A moment hierarchy for spins 3/2 on a polyhedron of 28 triangles and 4 quadrilaterals

All 20 sites have spin s = 3/2. H = Σ J Sᵢ·Sⱼ over 50 bonds:
J = 1 on the path 1–2–…–20, 1–3, 1–4, 1–5, 1–10, 2–11, 2–16, 2–18, 3–7, 3–19, 4–6, 4–7, 5–9, 5–10, 6–8, 6–9, 7–19, 8–13, 8–19, 9–13, 10–12, 11–15, 11–16, 12–14, 12–15, 13–20, 14–17, 14–20, 15–17, 16–18, 17–20, 18–20
It has 1.1×10¹² states and 8 site symmetries. Enclose its ground-state energy E₀.

Bounds are rounded outwards (lower ones down, upper ones up). Gaps and percentages come from the printed bounds.

Luttinger–Tisza. As a matrix, J + diag(μ) ⪰ 0 for μ = 2.35 on {1,3,8,9,11,12,18,20}, 3.38 on {2,10,13,19}, 2.15 on {4,6,15,17} and 1.88 on {5,7,14,16}. Then H + ½Σ μSᵢ² is a sum of squares, and E₀ ≥ −½Σ μ s(s+1) = −½(8×2.35×3.75 + 4×3.38×3.75 + 4×2.15×3.75 + 4×1.88×3.75) ≥ −90.825. With s² instead, unentangled states have ⟨H⟩ ≥ −54.495.

Or split H into solvable pieces and their symmetry images, and add up the minima. S(A) sums the spins on the sites A:
  0.5 S₂·S(1,3,11,18) ≥ −0.5×(3/2)×(6 + 1) = −5.25; likewise S₁₀·S(1,9,11,12), S₁₃·S(8,9,12,20) and S₁₉·S(3,8,18,20)
  0.25 S(1,2,3)² ≥ 0.25×(1/2)×(3/2) = 0.1875; likewise S(8,9,13)², S(10,11,12)² and S(18,19,20)²
  0.25 S(1,3,4)² ≥ 0.25×(1/2)×(3/2) = 0.1875; likewise S(6,8,9)², S(11,12,15)² and S(17,18,20)²
  0.25 S(1,4,5)² ≥ 0.25×(1/2)×(3/2) = 0.1875 [8 images]
  0.25 S(1,5,10)² ≥ 0.25×(1/2)×(3/2) = 0.1875 [8 images]
  0.25 S(4,5,6)² ≥ 0.25×(1/2)×(3/2) = 0.1875; likewise S(4,6,7)², S(14,15,17)² and S(15,16,17)²
Pairs in several pieces get their full J: 2×0.5 = 1 on 1–2, 1–3, 1–4, 1–5, 1–10, 2–16, 4–5, 4–6 (and pairs equivalent by symmetry). Subtract the squares' s(s+1) terms, 21×3.75 = 78.75. So E₀ ≥ −4×5.25 + 4×0.1875 + 4×0.1875 + 8×0.1875 + 8×0.1875 + 4×0.1875 − 78.75 = −94.5. Luttinger–Tisza's optimum would make 0.5 S₂·S(1,3,11,18) ≈ −5.50, below its minimum.

Matrix-product states of spin 1 keeping 10, 30, 100 and 300 multiplets (56 s) certify E₀ ≤ −62.804, −65.324, −66.133 and −66.275. From below, minimize ⟨H⟩ over moments that obey ⟨O†O⟩ ≥ 0 for O in a growing span of operators, and two commutator conditions that any ground state meets. Quadratics are Sᵢ·Sⱼ, Sᵢ×Sⱼ and the symmetric traceless tensors SᵢᵃSⱼᵇ (also with i = j). Gaps are relative to the best trial energy, −66.275:
  the identity and the 20 spins, which is Luttinger–Tisza with the best μ (33 moments, <0.1 s): E₀ ≥ −90.604, gap 37%
  + quadratics on the 50 bonds (614 moments, 0.4 s): E₀ ≥ −70.432, gap 6.3%
  + quadratics on 124 pairs within distance 2 (2062 moments, 7 s): E₀ ≥ −69.559, gap 5.0%
  + quadratics on all 190 pairs (2441 moments, 16 s): E₀ ≥ −69.303, gap 4.6%
  + ⟨[H, Sᵢ·Sⱼ×Sₖ]⟩ = 0 (2441 moments, 17 s): E₀ ≥ −69.223, gap 4.4%
  + ⟨[O†, [H, O]]⟩ ≥ 0 (2441 moments, 54 s): E₀ ≥ −68.840, gap 3.9%
So −3.4420 ≤ E₀/20 ≤ −3.3137. Entanglement gains at least −54.495 + 66.275 = 11.78, and the enclosure's width, 2.565, is 22% of that.

The quadratics gain 21.301 in reaching −69.303. That bound falls to −72.110 (13% of the gain lost) without Sᵢ·Sⱼ, falls to −83.478 (67% of the gain lost) without Sᵢ×Sⱼ and falls to −69.320 (under 1% of the gain lost) without the tensors.

Uncertified mean ⟨Sᵢ·Sⱼ⟩ in the last relaxation (trial state in brackets), for 64 of the 190 pairs:
  distance 1: −1.60 (−1.65) on 8 pairs like 1–2, −0.92 (−0.58) on 4 pairs like 1–3, −1.50 (−1.71) on 8 pairs like 1–4, −0.72 (−0.12) on 8 pairs like 1–5, −2.17 (−2.18) on 8 pairs like 1–10, −0.87 (−1.27) on 4 pairs like 2–16, −1.84 (−2.04) on 8 pairs like 4–5
  distance 2: −0.11 (−0.75) on 8 pairs like 1–6
  distance 3: −1.17 (−0.59) on 4 pairs like 1–8
  distance 4: −1.12 (−1.46) on 4 pairs like 4–14
The pieces' gap of 43% arises as the trial state's unrounded correlations give 0.5 S₂·S(1,3,11,18) ≈ −3.8 against −5.25, 0.25 S(1,2,3)² ≈ 0.87 against 0.1875, 0.25 S(1,3,4)² ≈ 0.81 against 0.1875, 0.25 S(1,4,5)² ≈ 0.87 against 0.1875, 0.25 S(1,5,10)² ≈ 1.02 against 0.1875 and 0.25 S(4,5,6)² ≈ 1.5 against 0.1875.

With ⟨H⟩ at most the trial energy, quadratics and commutators certify that in any ground state ⟨Sᵢ·Sⱼ⟩, averaged over the 8 pairs like 1–5, is in [−2.27, 0.97], which leaves its sign open. Likewise S(S+1) ≤ 18.5, so the total spin is at most 3.